When does a Dirac level dive? Critical couplings of a Coulomb field with a conical cap in two dimensions

In the continuum in two dimensions (ħ = c = 1, unit mass), the radial Dirac equations are G′ + κG/r = (1 + E − V)F and F′ − κF/r = (1 − E + V)G. Here V = −ζf, with f = (2 − r/4)/4 for r < 4 and 1/r beyond. For κ = −1/2, 1/2 and −3/2, bound the ζ at which the lowest level reaches the lower continuum, E = −1. Errors are relative to that ζ.

Bounds are rounded outwards (lower ones down, upper ones up). Errors come from the printed numbers.

At E = −1, eliminating F leaves the form ∫[(G′ + κG/r)²/(ζf) + (2 − ζf)G²] dr, which is positive until the level dives. Completing the square with any y(r) gives ζ ≥ inf L, where L = (2 + y′ − 2κy/r)/((1 + y²)f). Setting the form to zero for a trial G, with averages in G², gives ζ ≤ (1 + √(1 + PK))/P, with P = ⟨f⟩ and K = ⟨(G′/G + κ/r)²/f⟩. From a simple start, and with coefficients from convex optimization, each step adds the term that does best and can be rounded and proved in interval arithmetic, with near ties going to the shorter formula. A few of the others, picked by rank, are compared with it, using unrounded and uncertified optima. The tables give L at a few radii, the lower bound's error, and the time to round and prove it. Errors are measured from the middle of a validated node count's interval.

Take κ = −1/2.
1. With y = 0.3, L = (2 + 0.3/r)/(1.09f) ≥ 4.82, tightest at r ≈ 0.96.
2. Adding e^(−0.2r) removes 96% of the error. That gain would be 98% as large with r/√(25 + r²) and 47% with ln(1 + 10r). With y = 1.36 − 1.34e^(−0.2r), y′ + y/r = 1.36/r + 0.268(r − 5)e^(−0.2r)/r and L ≥ 5.296, tightest at r ≈ 0.46 and 1.8.
3. Adding r/(25 + r²) removes 65% of the error. That gain would be 69% as large with r e^(−2r) and 14% with 1/(0.05 + r). With y = 2.6 − 2.586e^(−0.2r) − 5.663r/(25 + r²), y′ + y/r = 2.6/r + 0.5172(r − 5)e^(−0.2r)/r − 283.15/(25 + r²)² and L ≥ 5.3104, tightest at r ≈ 0.59 and 2.5.
4. Adding 1/(0.5 + r) removes 80% of the error. That gain would be 98% as large with r/√(0.25 + r²) and 60% with r e^(−5r). With y = 2.636 − 2.6124e^(−0.2r) − 5.884r/(25 + r²) − 0.0118/(0.5 + r), y′ + y/r = 2.636/r + 0.52248(r − 5)e^(−0.2r)/r − 294.2/(25 + r²)² − 0.0236/(r(1 + 2r)²) and L ≥ 5.3166, tightest at r ≈ 0.37 and 1.5.
A node count gives 5.31813 < ζ < 5.31814.
step | L(0.1) | L(0.52) | L(1.1) | L(2) | L(3) | error | time
1 | 9.29 | 5.06 | 4.83 | 5.26 | 6.17 | 9.4% | 9 ms
2 | 5.513 | 5.298 | 5.307 | 5.298 | 5.422 | 0.42% | 60 ms
3 | 5.471 | 5.3108 | 5.3128 | 5.3119 | 5.3173 | 0.15% | 0.1 s
4 | 5.3235 | 5.3170 | 5.3169 | 5.3167 | 5.3248 | 0.029% | 0.2 s
G = √r e^(−0.75r) has P ≈ 0.416873 and K = ⟨0.75²/f⟩ ≈ 1.38451, so ζ ≤ 5.412 (1.8%). G = √r e^(−0.25r²) has P ≈ 0.421668 and K = ⟨(0.5r)²/f⟩ ≈ 1.32488, so ζ ≤ 5.333 (0.28%).

Take κ = 1/2.
1. With y = −0.3, L = (2 + 0.3/r)/(1.09f) ≥ 4.82, tightest at r ≈ 0.96.
2. Adding 1/√r removes 92% of the error. That gain would be 96% as large with r/(0.5 + r). With y = 1.2 − 1.666/√r, y′ − y/r = −1.2/r + 2.499/r^(3/2) and L ≥ 6.08, tightest at r ≈ 0.49 and 2.1.
3. Adding r e^(−0.5r) removes 80% of the error. That gain would be 89% as large with r/(4 + r²). With y = 1.76 − 1.924/√r − 0.489r e^(−0.5r), y′ − y/r = −1.76/r + 2.886/r^(3/2) + 0.2445r e^(−0.5r) and L ≥ 6.173, tightest at r ≈ 0.65 and 2.6.
A node count gives 6.1963 < ζ < 6.1964.
step | L(0.2) | L(0.82) | L(1.6) | L(2.5) | L(4) | error | time
1 | 6.59 | 4.84 | 5.02 | 5.66 | 7.61 | 22% | 8 ms
2 | 6.66 | 6.17 | 6.13 | 6.13 | 7.09 | 1.9% | 80 ms
3 | 6.607 | 6.174 | 6.176 | 6.174 | 6.394 | 0.38% | 0.1 s
G = r^(3/2) e^(−1.1r) has P ≈ 0.386567 and K = ⟨(2/r − 1.1)²/f⟩ ≈ 2.65299, so ζ ≤ 6.269 (1.2%). G = r² e^(−1.3r) has P ≈ 0.379962 and K = ⟨(2.5/r − 1.3)²/f⟩ ≈ 2.23656, so ζ ≤ 6.212 (0.25%).

Take κ = −3/2.
1. With y = 0.4, L = (2 + 1.2/r)/(1.16f) ≥ 5.92, tightest at r ≈ 1.7.
2. Adding ln(1 + 0.2r) removes 93% of the error. That gain would be 98% as large with r/√(25 + r²). With y = 0.008 + 1.302 ln(1 + 0.2r), y′ + 3y/r = 0.024/r + 1.302(3 ln(1 + 0.2r)/r + 1/(5 + r)) and L ≥ 6.35, tightest at r ≈ 0.45 and 2.0.
3. Adding e^(−0.5r) removes 46% of the error. That gain would be 97% as large with r/√(4 + r²). With y = −0.23 + 1.74 ln(1 + 0.2r) + 0.269e^(−0.5r), y′ + 3y/r = −0.69/r + 5.22 ln(1 + 0.2r)/r + 1.74/(5 + r) + 0.1345(6/r − 1)e^(−0.5r) and L ≥ 6.364, tightest at r ≈ 1.0 and 2.3.
A node count gives 6.3807 < ζ < 6.3808.
step | L(0.5) | L(1.1) | L(1.7) | L(2.6) | L(4) | error | time
1 | 8.09 | 6.18 | 5.92 | 6.29 | 7.93 | 7.2% | 10 ms
2 | 6.352 | 6.367 | 6.355 | 6.374 | 6.820 | 0.48% | 60 ms
3 | 6.442 | 6.366 | 6.370 | 6.368 | 6.630 | 0.26% | 0.2 s
G = r^(3/2) e^(−1.1r) has P ≈ 0.386567 and K = ⟨1.1²/f⟩ ≈ 3.21278, so ζ ≤ 6.461 (1.3%). G = r^(5/2) e^(−1.6r) has P ≈ 0.382873 and K = ⟨(1/r − 1.6)²/f⟩ ≈ 2.87420, so ζ ≤ 6.398 (0.27%).

The local and trial bounds alone prove that κ = −1/2 dives before κ = 1/2, and prove that κ = 1/2 dives before κ = −3/2.